Frustration among eleven commuting Pauli strings on five qubits

Each site has a spin ½ with Pauli matrices X, Y, Z, and a string is a product of these. Using the relations among its commuting terms, find the lowest eigenvalue E₀ of
  (a) H = −2Z₁X₄ + Z₃Z₅ − 2Z₁Z₂Z₃ + Y₁Y₂Z₄ − X₁Y₂Y₄ − 2Z₂Z₃X₄ − 2Y₂Y₃X₅ − 2Y₁X₂Z₃Y₄ − 2X₁X₂Z₄Z₅ + 2X₂Y₃X₄Y₅ + X₂X₃X₄X₅
  (b) H = −4Y₁Y₄ + 5X₃X₅ + 4Y₁X₂X₃ − 3X₁Y₂Z₄ − 5Z₁Y₂X₄ + 4Y₁X₂X₅ − 5X₂X₃Y₄ − 2Y₂Z₃Y₅ + 5X₂Y₄X₅ − 3X₁Z₂X₃X₄ + 2Z₁Z₃X₄Y₅
  (c) H = 2X₁Z₄ + 3X₃Y₅ + 2Z₁Y₂Y₄ + 3X₁X₂Y₅ − X₂X₃Z₄ − 2Y₂Y₃Z₅ + X₂Z₄Y₅ − Z₁Z₂X₄Y₅ + 3Z₁Z₃Y₄X₅ − 3Y₁Z₃X₄X₅ − 2Z₂Y₃Z₄X₅
  (d) H = −2X₁Z₄ + Z₃X₅ − 2X₁X₂Z₃ − Z₁Y₂Y₄ + 2Y₁Y₂X₄ − 2X₂Z₃Z₄ − 2Y₂Y₃Z₅ − 2Y₂X₃Y₅ − 2X₁Z₂X₃Z₅ + 2X₁Z₂Y₃Y₅ + 2Z₁X₃Y₄Y₅

(a) Give each string the sign that H favours: g₁ = Z₁X₄, g₂ = −Z₃Z₅, g₃ = Z₁Z₂Z₃, g₄ = −Y₁Y₂Z₄, g₅ = X₁Y₂Y₄, g₆ = Z₂Z₃X₄, g₇ = Y₂Y₃X₅, g₈ = Y₁X₂Z₃Y₄, g₉ = X₁X₂Z₄Z₅, g₁₀ = −X₂Y₃X₄Y₅, g₁₁ = −X₂X₃X₄X₅. With the projectors uₖ = (1 − gₖ)/2,
  H = −18 + 4u₁ + 2u₂ + 4u₃ + 2u₄ + 2u₅ + 4u₆ + 4u₇ + 4u₈ + 4u₉ + 4u₁₀ + 2u₁₁.

Where a product is −1, at least one factor is −1. Among the frustrated products are
  g₂g₃g₄g₉ = (−Z₁Z₂Z₅)(−Y₁Y₂Z₄)(X₁X₂Z₄Z₅) = (−X₁X₂Z₄Z₅)(X₁X₂Z₄Z₅) = −1, so u₂ + u₃ + u₄ + u₉ ≥ 1
  g₅g₇g₉g₁₀ = (X₁Y₃Y₄X₅)(X₁X₂Z₄Z₅)(−X₂Y₃X₄Y₅) = (X₂Y₃X₄Y₅)(−X₂Y₃X₄Y₅) = −1, so u₅ + u₇ + u₉ + u₁₀ ≥ 1
With weights 2 and 2 they add up to 2u₂ + 2u₃ + 2u₄ + 2u₅ + 2u₇ + 4u₉ + 2u₁₀ ≥ 4. No coefficient exceeds H's, so E₀ ≥ −18 + 4 = −14.

The strings g₁, g₂, g₃, g₄ and g₇ are independent, so some state has g₁ = g₂ = g₃ = g₄ = g₇ = 1. In it
  g₅ = g₁g₄ = 1
  g₆ = g₁g₃ = 1
  g₈ = g₁g₃g₄ = 1
  g₉ = −g₂g₃g₄ = −1
  g₁₀ = g₁g₂g₃g₇ = 1
  g₁₁ = g₁g₃g₇ = 1
It pays for g₉, and has energy −18 + 4 = −14. The bounds meet, so E₀ = −14.

(b) Let g₁ = Y₁Y₄, g₂ = −X₃X₅, g₃ = −Y₁X₂X₃, g₄ = X₁Y₂Z₄, g₅ = Z₁Y₂X₄, g₆ = −Y₁X₂X₅, g₇ = X₂X₃Y₄, g₈ = Y₂Z₃Y₅, g₉ = −X₂Y₄X₅, g₁₀ = X₁Z₂X₃X₄, g₁₁ = −Z₁Z₃X₄Y₅. Then
  H = −42 + 8u₁ + 10u₂ + 8u₃ + 6u₄ + 10u₅ + 8u₆ + 10u₇ + 4u₈ + 10u₉ + 6u₁₀ + 4u₁₁.

Among the frustrated products are
  g₂g₃g₆ = (Y₁X₂X₅)(−Y₁X₂X₅) = −1, so u₂ + u₃ + u₆ ≥ 1
  g₄g₇g₁₀ = (−X₁Z₂X₃X₄)(X₁Z₂X₃X₄) = −1, so u₄ + u₇ + u₁₀ ≥ 1
  g₅g₈g₁₁ = (Z₁Z₃X₄Y₅)(−Z₁Z₃X₄Y₅) = −1, so u₅ + u₈ + u₁₁ ≥ 1
With weights 8, 6 and 4 they add up to 8u₂ + 8u₃ + 6u₄ + 4u₅ + 8u₆ + 6u₇ + 4u₈ + 6u₁₀ + 4u₁₁ ≥ 18, so E₀ ≥ −42 + 18 = −24.

The strings g₁, g₂, g₃, g₄ and g₈ are independent, so some state has g₁ = g₂ = g₄ = g₈ = 1, g₃ = −1. In it
  g₅ = g₁g₄ = 1
  g₆ = −g₂g₃ = 1
  g₇ = −g₁g₃ = 1
  g₉ = −g₁g₂g₃ = 1
  g₁₀ = g₁g₃g₄ = −1
  g₁₁ = −g₁g₄g₈ = −1
It pays for g₃, g₁₀ and g₁₁, and has energy −42 + 8 + 6 + 4 = −24. The bounds meet, so E₀ = −24.

(c) Let g₁ = −X₁Z₄, g₂ = −X₃Y₅, g₃ = −Z₁Y₂Y₄, g₄ = −X₁X₂Y₅, g₅ = X₂X₃Z₄, g₆ = Y₂Y₃Z₅, g₇ = −X₂Z₄Y₅, g₈ = Z₁Z₂X₄Y₅, g₉ = −Z₁Z₃Y₄X₅, g₁₀ = Y₁Z₃X₄X₅, g₁₁ = Z₂Y₃Z₄X₅. Then
  H = −23 + 4u₁ + 6u₂ + 4u₃ + 6u₄ + 2u₅ + 4u₆ + 2u₇ + 2u₈ + 6u₉ + 6u₁₀ + 4u₁₁.

Among the frustrated products are
  g₁g₄g₇ = (X₂Z₄Y₅)(−X₂Z₄Y₅) = −1, so u₁ + u₄ + u₇ ≥ 1
  g₁g₉g₁₀ = (−Y₁Z₃X₄X₅)(Y₁Z₃X₄X₅) = −1, so u₁ + u₉ + u₁₀ ≥ 1
With weights 2 and 2 they add up to 4u₁ + 2u₄ + 2u₇ + 2u₉ + 2u₁₀ ≥ 4, so E₀ ≥ −23 + 4 = −19.

The strings g₁, g₂, g₃, g₄ and g₆ are independent, so some state has g₁ = −1, g₂ = g₃ = g₄ = g₆ = 1. In it
  g₅ = −g₁g₂g₄ = 1
  g₇ = −g₁g₄ = 1
  g₈ = −g₁g₃g₄ = 1
  g₉ = g₂g₃g₆ = 1
  g₁₀ = −g₁g₂g₃g₆ = 1
  g₁₁ = −g₁g₄g₆ = 1
It pays for g₁, and has energy −23 + 4 = −19. The bounds meet, so E₀ = −19.

(d) Let g₁ = X₁Z₄, g₂ = −Z₃X₅, g₃ = X₁X₂Z₃, g₄ = Z₁Y₂Y₄, g₅ = −Y₁Y₂X₄, g₆ = X₂Z₃Z₄, g₇ = Y₂Y₃Z₅, g₈ = Y₂X₃Y₅, g₉ = X₁Z₂X₃Z₅, g₁₀ = −X₁Z₂Y₃Y₅, g₁₁ = −Z₁X₃Y₄Y₅. Then
  H = −20 + 4u₁ + 2u₂ + 4u₃ + 2u₄ + 4u₅ + 4u₆ + 4u₇ + 4u₈ + 4u₉ + 4u₁₀ + 4u₁₁.

Among the frustrated products are
  g₄g₈g₁₁ = (Z₁X₃Y₄Y₅)(−Z₁X₃Y₄Y₅) = −1, so u₄ + u₈ + u₁₁ ≥ 1
  g₅g₆g₁₀g₁₁ = (Y₁Z₂Z₃Y₄)(−X₁Z₂Y₃Y₅)(−Z₁X₃Y₄Y₅) = (Z₁X₃Y₄Y₅)(−Z₁X₃Y₄Y₅) = −1, so u₅ + u₆ + u₁₀ + u₁₁ ≥ 1
With weights 2 and 2 they add up to 2u₄ + 2u₅ + 2u₆ + 2u₈ + 2u₁₀ + 4u₁₁ ≥ 4, so E₀ ≥ −20 + 4 = −16.

The strings g₁, g₂, g₃, g₄ and g₇ are independent, so some state has g₁ = g₂ = g₃ = g₄ = g₇ = 1. In it
  g₅ = g₁g₄ = 1
  g₆ = g₁g₃ = 1
  g₈ = g₂g₇ = 1
  g₉ = g₃g₇ = 1
  g₁₀ = g₂g₃g₇ = 1
  g₁₁ = −g₂g₄g₇ = −1
It pays for g₁₁, and has energy −20 + 4 = −16. The bounds meet, so E₀ = −16.